Two-electron density-matrix bounds for HSBO with B–O at 1.8 Å, (10e, 9o)

The model geometry is planar Cs, with these bond lengths in Å: B–O 1.21; B–S 1.77; S–H 1.34. Angles: O–B–S 180°, H–S–B 94°. From there B–O is set to 1.8 Å, the pieces moving rigidly. H is the Coulomb Hamiltonian of 10 electrons in the 9 natural orbitals of a ¹A′ CASSCF/cc-pVDZ solution, with 10 inner orbitals (8 a′, 2 a″) kept full. This finite model is defined by its integrals in double precision, and its lower bounds say nothing about the continuum.

Orbitals (Cs labels; main atomic weights):
1 (a′): O 2s
2 (a′): σ(S–H); S 3p 55%, H 1s 39%
3 (a″): π(B–O); O 2p 87%, B 2p 12%
4 (a′): σ(B–O); O 2p 61%, B 2s 19%
5 (a′): in-plane π(B–O); O 2p 78%, B 2p 20%
6 (a′): in-plane π*(B–O); B 2p 63%, O 2p 21%, non-valence 10%
7 (a′): σ*(B–O); O 2p 36%, B 2s 31%
8 (a″): π*(B–O, B–S); B 2p 62%, O 2p 11%, non-valence 20%
9 (a′): σ*(S–H); H 1s 49%, S 3p 38%

The determinant Φ with occupations |222220000⟩ lies at −497.4858 hartree. E is H's lowest singlet eigenvalue, in millihartree (mEh) from there, and −E will be called the correlation energy. How closely does each positivity condition bound E, and what does it forbid?

Energy bounds are rounded outwards (lower ones down, upper ones up). The gaps and percentages that follow come from the printed numbers, and are rounded down where marked ≥.

⟨H⟩ is linear in the one- and two-electron density matrices (the moments), so its minimum under conditions that every state obeys is a lower bound, here certified in interval arithmetic. The minimizing moments are called the optimum. With annihilators a, occupations n = a†a and their total N, ⟨B†B⟩ ≥ 0 for any linear combination B of monomials aa (D), a†a† (Q) or a†a (G). For aaa (T1) or a†aa (T2), the three-electron terms cancel in ⟨B†B + BB†⟩ ≥ 0. The moments are spin-invariant, and obey the sum rules ⟨X(N − 10)⟩ = ⟨XS_z⟩ = 0 for X = 1 or a†a. So the 10 electrons form 15 singlet and 30 triplet pairs, and the 8 holes 10 and 18. The 990 distinct moments fill blocks of these sizes.
operators | A′ | A″
D, Q, spin 0 | 31 | 14
D, Q, spin 1 | 22 | 14
G, spin 0 | 53 | 28
G, spin 1 | 53 | 28
T1, spin 1/2 | 140 | 100
T1, spin 3/2 | 42 | 42
T2, spin 1/2 | 427 | 302
T2, spin 3/2 | 182 | 142

H couples Φ by V = 269 mEh to a function with occupations |222111100⟩ that lies Δ = 1095 above it, so those two alone reach about Δ/2 − √(V² + Δ²/4) = −63. Full CI (2,744 ¹A′ functions) gives a state Ψ with the leading weights |222220000⟩ 0.874, |222111100⟩ 0.021, |222202000⟩ 0.019, |222020200⟩ 0.018, |221211010⟩ 0.017, |221120110⟩ 0.016 and occupations 1.997, 1.977, 1.937, 1.910, 1.907, 0.095, 0.091, 0.063, 0.022. Ψ proves E ≤ −193.66 and is numerically exact, so a lower bound's gap to that is its own slack. Among cheaper upper bounds, CISD (133 functions) gives −168, CISDT (563 functions) gives −174.8 and CISDTQ (1,429 functions) gives −191.1.

In the ladder, Pauli caps each spin orbital at one electron. An eigenvalue is the least value of a condition's mean square over B with coefficients of norm 1, and the last column has those below −10⁻⁵ of the next two conditions, at each optimum.
conditions | E ≥ | gap | gap over −E | seconds | eigenvalues
D | −9669 | 9475.34 | 4893% | 0.9 | Q −4.0, G −20
D+Pauli | −6698 | 6504.34 | 3359% | 1.1 | Q −1.0, G −7.0
DQ | −1486 | 1292.34 | 667% | 1.3 | G −2.6, T1 −0.50
DG | −232.9 | 39.24 | 20% | 1.8 | Q −0.096, T1 −0.091
DQG | −205.66 | 12.00 | 6.2% | 2.2 | T1 −0.0078, T2 −0.012
DQG+T1 | −202.36 | 8.70 | 4.5% | 4.1 | T2 −0.0077
DQG+T2 | −195.71 | 2.05 | 1.1% | 33 | –
DQG+T1+T2 | −195.71 | 2.05 | 1.1% | 33 | –

D alone lets orbital 2 [σ(S–H)] hold 4.95 electrons, and Pauli closes 31% of the D gap.

The D+Pauli optimum violates Q, for example on orbital 2 [σ(S–H)]. For B = a†₂↑a†₂↓, B†B = (1−n₂↑)(1−n₂↓) = 1 − n₂↑ − n₂↓ + n₂↑n₂↓ has the mean 0.011 in Ψ, but −0.994 in that optimum. In all, Q closes 80% of the D+Pauli gap. Imposing this inequality alone gives E ≥ −6051, or 12% of the gain from Q.

The DQ optimum violates G, for example on orbitals 1 [O 2s], 4 [σ(B–O)] and 7 [σ*(B–O)]. Take B₁ = a†₁↑a₇↓ and B₂ = a†₁↑a₄↓.
rounded mean of | Ψ | DQ
B₁†B₁ = (1−n₁↑)n₇↓ = n₇↓ − n₁↑n₇↓ | 0.001 | −0.081
B₂†B₂ = (1−n₁↑)n₄↓ = n₄↓ − n₁↑n₄↓ | 0.001 | −0.110
B₁†B₂ = (1 − n₁↑)a†₇↓a₄↓ | 0.000 | 0.481
The last column's −0.110 for B₂ is already impossible, and the cross term makes it worse. For B = B₁ − B₂, ⟨B†B⟩ = −0.081 − 0.110 − 2×0.481 = −1.153, against 0.002 in Ψ. In all, G closes 99.1% of the DQ gap. Imposing this 2×2 block alone gives E ≥ −1465, or 1.6% of the gain from G. All of G on these 3 orbitals gives E ≥ −1431, or 4.3% of that gain.

The DG optimum violates Q, for example on orbitals 3 [π(B–O)] and 8 [π*(B–O, B–S)]. Take B₁ = a†₈↑a†₈↓ and B₂ = a†₃↑a†₃↓.
rounded mean of | Ψ | DG
B₁†B₁ = (1−n₈↑)(1−n₈↓) = 1 − n₈↑ − n₈↓ + n₈↑n₈↓ | 0.949 | 0.942
B₂†B₂ = (1−n₃↑)(1−n₃↓) = 1 − n₃↑ − n₃↓ + n₃↑n₃↓ | 0.012 | −0.001
B₁†B₂ = a₈↓a₈↑a†₃↑a†₃↓ = a†₃↑a†₃↓a₈↓a₈↑ | −0.097 | −0.125
The last column's −0.001 for B₂ is already impossible, and the cross term makes it worse. For B = B₁ + 5B₂, ⟨B†B⟩ = 0.942 − 25×0.001 − 10×0.125 = −0.333, against 0.279 in Ψ. In all, Q closes 69% of the DG gap. Imposing this 2×2 block alone gives E ≥ −232.3, or 2.2% of the gain from Q. All of Q on these 2 orbitals gives E ≥ −232.2, or 2.6% of that gain.

The DQG optimum violates T1, for example on orbitals 2 [σ(S–H)], 6 [in-plane π*(B–O)] and 9 [σ*(S–H)]. For B = a₉↑a₆↑a₂↓ (braces are anticommutators), {B†, B} = n₂↓n₆↑n₉↑ + (1−n₂↓)(1−n₆↑)(1−n₉↑) = 1 − n₂↓ − n₆↑ − n₉↑ + n₂↓n₆↑ + n₂↓n₉↑ + n₆↑n₉↑ has the rounded mean 0.000 in Ψ, but −0.003 in that optimum. In all, T1 closes 28% of the DQG gap. Imposing this inequality alone gives E ≥ −205.55, or 3.3% of the gain from T1. All of T1 on these 3 orbitals gives E ≥ −205.44, or 6.7% of that gain.

The DQG optimum violates T2, for example on orbitals 2 [σ(S–H)], 4 [σ(B–O)] and 9 [σ*(S–H)]. For B = a†₄↓a₉↓a₂↑, {B†, B} = n₂↑(1−n₄↓)n₉↓ + (1−n₂↑)n₄↓(1−n₉↓) = n₄↓ − n₂↑n₄↓ + n₂↑n₉↓ − n₄↓n₉↓ has the mean 0.001 in Ψ, but −0.002 in that optimum. In all, T2 closes 83% of the DQG gap. Imposing this inequality alone gives E ≥ −205.63, or 0.3% of the gain from T2. All of T2 on these 3 orbitals gives E ≥ −205.56, or 1.0% of that gain.

The DQG+T1 optimum violates T2, for example on orbitals 3 [π(B–O)], 4 [σ(B–O)], 5 [in-plane π(B–O)] and 7 [σ*(B–O)]. Take B₁ = a†₃↓a₄↑a₃↑, B₂ = a†₅↓a₅↑a₄↑ and B₃ = a†₇↓a₇↑a₄↑.
rounded mean of | Ψ | DQG+T1
{B₁†, B₁} = n₃↑(1−n₃↓)n₄↑ + (1−n₃↑)n₃↓(1−n₄↑) = n₃↓ − n₃↑n₃↓ + n₃↑n₄↑ − n₃↓n₄↑ | 0.01442 | 0.01516
{B₂†, B₂} = n₄↑n₅↑(1−n₅↓) + (1−n₄↑)(1−n₅↑)n₅↓ | 0.01476 | 0.01477
{B₃†, B₃} = n₄↑n₇↑(1−n₇↓) + (1−n₄↑)(1−n₇↑)n₇↓ | 0.00566 | 0.00514
{B₁†, B₂} = −[n₄↑ + (1−n₄↑)]a†₃↑a†₅↓a₅↑a₃↓ = −a†₃↑a†₅↓a₅↑a₃↓ | 0.00410 | 0.00600
{B₁†, B₃} = −[n₄↑ + (1−n₄↑)]a†₃↑a†₇↓a₇↑a₃↓ = −a†₃↑a†₇↓a₇↑a₃↓ | −0.00281 | −0.00466
{B₂†, B₃} = [n₄↑ + (1−n₄↑)]a†₅↑a†₇↓a₇↑a₅↓ = a†₅↑a†₇↓a₇↑a₅↓ | 0.00356 | 0.00559
For B = B₁ − B₂ + 2B₃, the last column gives ⟨B†B + BB†⟩ = 0.01516 + 0.01477 + 4×0.00514 − 2×0.00600 − 4×0.00466 − 4×0.00559 = −0.00251, against 0.01814 in Ψ. In all, T2 closes 76% of the DQG+T1 gap. Imposing this 3×3 block alone gains next to nothing. All of T2 on these 4 orbitals gives E ≥ −202.34, or 0.3% of the gain from T2.

The optima's moments, here and above, are uncertified. In this selection, n with no arrow counts both spins, and S is an orbital's spin.
rounded mean of | Ψ | DQG+T1+T2 | DQG+T1 | DQG | DQ
n₁ | 1.997 | 1.997 | 1.996 | 1.996 | 1.225
n₂ | 1.977 | 1.977 | 1.977 | 1.976 | 1.296
n₃ | 1.937 | 1.934 | 1.927 | 1.927 | 1.183
n₄ | 1.910 | 1.907 | 1.902 | 1.899 | 1.124
n₅ | 1.907 | 1.903 | 1.896 | 1.892 | 1.160
n₆ | 0.095 | 0.098 | 0.107 | 0.112 | 1.121
n₇ | 0.091 | 0.095 | 0.101 | 0.104 | 1.045
n₈ | 0.063 | 0.066 | 0.071 | 0.072 | 1.142
n₉ | 0.022 | 0.022 | 0.022 | 0.023 | 0.705
a†₆↑a†₆↓a₅↓a₅↑ | −0.142 | −0.144 | −0.155 | −0.158 | −0.193
a†₇↑a†₇↓a₄↓a₄↑ | −0.140 | −0.142 | −0.148 | −0.149 | −0.187
a†₉↑a†₉↓a₂↓a₂↑ | −0.099 | −0.099 | −0.100 | −0.102 | −0.037
S₅·S₆ | −0.025 | −0.024 | −0.027 | −0.025 | 0.521
S₃·S₈ | −0.024 | −0.023 | −0.026 | −0.025 | 0.447

So −195.71 ≤ E ≤ −193.66. CISD provably holds at least 168/205.66 ≥ 81.6% of the correlation energy by DQG, and 168/195.71 ≥ 85.8% by DQG+T1+T2.